Two unequal rooms joined by two doors

The hard box 0 < x < 14, 0 < y < 11 has a thin hard wall at x = 9, open for 0 < y < 6 and 8 < y < 9. Bound the lowest levels of the continuum −∇².

Bounds, including those on the lowest level's shift, are rounded outwards (lower ones down, upper ones up). Gaps, percentages and the shift come from the printed numbers.

Without the wall, the first levels are 317π²/23716 = 0.1319 and 170π²/5929 = 0.2830. With the doors shut, the first is 202π²/9801 = 0.20341. At energy E, the mode sin qy with q = mπ/11 has κ = √(q² − E), and with unit value at the wall and zero at both ends, its slope drops there by D = κ(coth 9κ + coth 5κ).

Weinstein's method lowers the levels by relaxing ψ = 0 on the wall to the single condition ∫gψ dy = 0. Take g = 12 on (6, 6.25), 3 on (6.25, 7.75), 4 on (7.75, 8), 3 on (9, 9.25) and 1 on (9.25, 11), so that G = ∫g sin qy dy = [12 cos(6q) − 9 cos(25q/4) + cos(31q/4) − 4 cos(8q) + 3 cos(9q) − 2 cos(37q/4) − cos(11q)]/q. At E = 0.177:

m | κ | D | G | G²/D ≤
1 | 0.30892i | −0.8094 | 8.603 | −91.44
2 | 0.38635 | 0.7900 | −6.7835 | 58.25
3 | 0.7464 | 1.494 | −1.479 | 1.47
4 | 1.062 | 2.124 | 4.433 | 9.26
5 | 1.3646 | 2.729 | 0.510 | 0.10
6 | 1.661 | 3.322 | −4.743 | 6.78
7 | 1.9544 | 3.909 | 2.536 | 1.65
8 | 2.2457 | 4.491 | 1.400 | 0.44
9 | 2.5357 | 5.071 | −1.052 | 0.22
10 | 2.825 | 5.650 | −1.395 | 0.35

The later terms add at most 9.46, for a total of at most −3.46. A negative total means that the constraint removes the one level below E, so λ₁ ≥ 0.177. From above, let ψ solve −∇²ψ = Eψ in each room. Across the doors it is piecewise linear, with 0 at the ends and 6 at 3, 4 at 5.5 and 1 at 8.5. Its transform is F = [14/5 sin(3q) + 36/5 sin(11q/2) − 8 sin(6q) − 2 sin(8q) + 4 sin(17q/2) − 2 sin(9q)]/q². At E = 0.181:

m | κ | D | F | F²D ≤
1 | 0.31533i | −1.008 | 17.4604 | −307.3
2 | 0.38114 | 0.7803 | 14.911 | 173.5
3 | 0.7437 | 1.488 | 2.581 | 10.0
4 | 1.060 | 2.120 | −4.056 | 34.9
5 | 1.363 | 2.726 | −0.882 | 2.2
6 | 1.660 | 3.320 | 1.619 | 8.8
7 | 1.9534 | 3.907 | −1.358 | 7.3
8 | 2.245 | 4.490 | −0.862 | 3.4
9 | 2.535 | 5.070 | 1.230 | 7.7
10 | 2.824 | 5.648 | 0.9124 | 4.8

The later terms add at most 38.8, for a total of at most −15.9. This has the sign of ∫|∇ψ|² − Eψ², so λ₁ ≤ 0.181. With several functions of each kind the sums become matrices, whose negative eigenvalues count the levels. The first row below starts afresh, with a constant g on each piece of wall and a single hat function in each door, and later rows subdivide these, most finely near the wall's tips.

functions g, ψ | λ₁ | λ₂ | λ₃ | λ₄ | λ₁'s gap/shift | time
2, 2 | 0.175 to 0.186 | 0.318 to 0.342 | 0.4436 to 0.4513 | 0.5345 to 0.5364 | 44% | 0.2 s
10, 6 | 0.1779 to 0.1797 | 0.3249 to 0.3297 | 0.4459 to 0.4476 | 0.5352 to 0.5358 | 7.2% | 0.2 s
17, 14 | 0.17824 to 0.17858 | 0.3255 to 0.3264 | 0.4463 to 0.4467 | 0.5352 to 0.5354 | 1.4% | 0.2 s
34, 32 | 0.178346 to 0.178384 | 0.3257 to 0.3259 | 0.4464 to 0.4465 | 0.5352 to 0.5353 | 0.15% | 0.4 s

The shift of λ₁ from the shut room is 0.02502 to 0.02507, and the table divides by the first. That is 35% of what removing the wall would give, with 64% of it open.